Temple and Schur bounds for Cr₄ as a cubane

All 4 sites are Cr³⁺ (s = 3/2). H = Σ J Sᵢ·Sⱼ over 6 bonds (model values, cm⁻¹):
J = 20 on 1–2, 2–3
J = 8 on 1–4
J = 6 on 1–3, 2–4, 3–4
Bound E(S), the lowest energy of total spin S, and find the ground state's spin.

Bounds are rounded outwards (lower ones down, upper ones up), and the terms of Schur's sum are rounded up. Errors and differences come from the printed numbers.

With S(…) summing spins, H is H₀ = 6 S₁·S₃ + 20 S(1,3)·S₂ + 6 S(1,2,3)·S₄ plus V = 2 S₁·S₄. If S(1,3) and S(1,2,3) have spins a and b, H₀ has Kambe's levels ε = −7 a(a+1) + 7 b(b+1) + 3 S(S+1) − 71.25. Also 2 S₁·S₄ ≥ −2×(3/2)×(3/2 + 1) = −7.5.

By Weyl, a sector's nth level is at least its nth ε − 7.5; ρ is this bound for n = 2. Its first Kambe state has ⟨H⟩ = η ≥ E, where each bond of V adds J × projection factors × the dot product of the groups it joins. V's squared elements w to other states follow from 6j symbols, and only nonzero ones are listed. Temple gives E ≥ η − Σw/(ρ − η) if η < ρ. The Schur complement gives E ≥ L if L < ρ and Σ w/(ε − 7.5 − L) ≤ η − L.

S = 0, 4 multiplets: (a, b) = (3, 3/2) at ε = −129, (2, 3/2) at −87, (1, 3/2) at −59, (0, 3/2) at −45.
  η = −129 + 2×(4/5)×(−15/4) = −135, and ρ = −94.5.
  To (2, 3/2) at −87: w = 2²×63/80 = 3.15
  Temple: E ≥ −135 − 3.15/40.5 ≥ −135.0778.
  Schur: L = −135.0777 works, as 3.15/40.5777 ≤ 0.07763 ≤ 0.0777.

S = 1, 9 multiplets: (a, b) = (3, 3/2) at ε = −123, (2, 1/2) at −102, (3, 5/2) at −88, (2, 3/2) at −81, …
  η = −123 + 2×(4/5)×(−11/4) = −127.4, and ρ = −109.5.
  To (2, 1/2) at −102: w = 2²×7/8 = 3.5
  To (3, 5/2) at −88: w = 2²×9/25 = 1.44
  To (2, 3/2) at −81: w = 2²×847/2000 = 1.694
  To (2, 5/2) at −46: w = 2²×9/1000 = 0.036
  Temple: E ≥ −127.4 − 6.67/17.9 ≥ −127.7727.
  Schur: L = −127.681 works, as 3.5/18.181 + 1.44/32.181 + 1.694/39.181 + 0.036/74.181 ≤ 0.19251 + 0.04475 + 0.04324 + 0.00049 = 0.28099 ≤ 0.281.

Diagonalization certifies −135.070091 ≤ E(0) ≤ −135.070090. Errors from that upper end, relative to η − E ≈ −135 + 135.07009 = 0.07009, with Schur and Ritz keeping the lowest Kambe states exactly:
  Weyl: ≥ −136.5 (2040%)
  Temple: ≥ −135.0778 (11%)
  1 state: ≥ −135.0777 (11%), ≤ −135 (100%)
  2 states: ≥ −135.070109 (0.027%), ≤ −135.06989 (0.29%)
  3 states: ≥ −135.070091 (<0.01%), ≤ −135.070090 (<0.01%)
Second-order perturbation theory, −135 − 3.15/42 ≈ −135.0750, is too low by 7.0% of η − E.

For other spins Weyl gives E(2) ≥ −118.5 from (3, 3/2), E(3) ≥ −100.5 from (3, 3/2), E(4) ≥ −41.5 from (3, 5/2), and no less for the rest. So S = 0 is lowest, by between −127.681 + 135.07009 = 7.38909 and −127.4 + 135.070091 = 7.670091 cm⁻¹.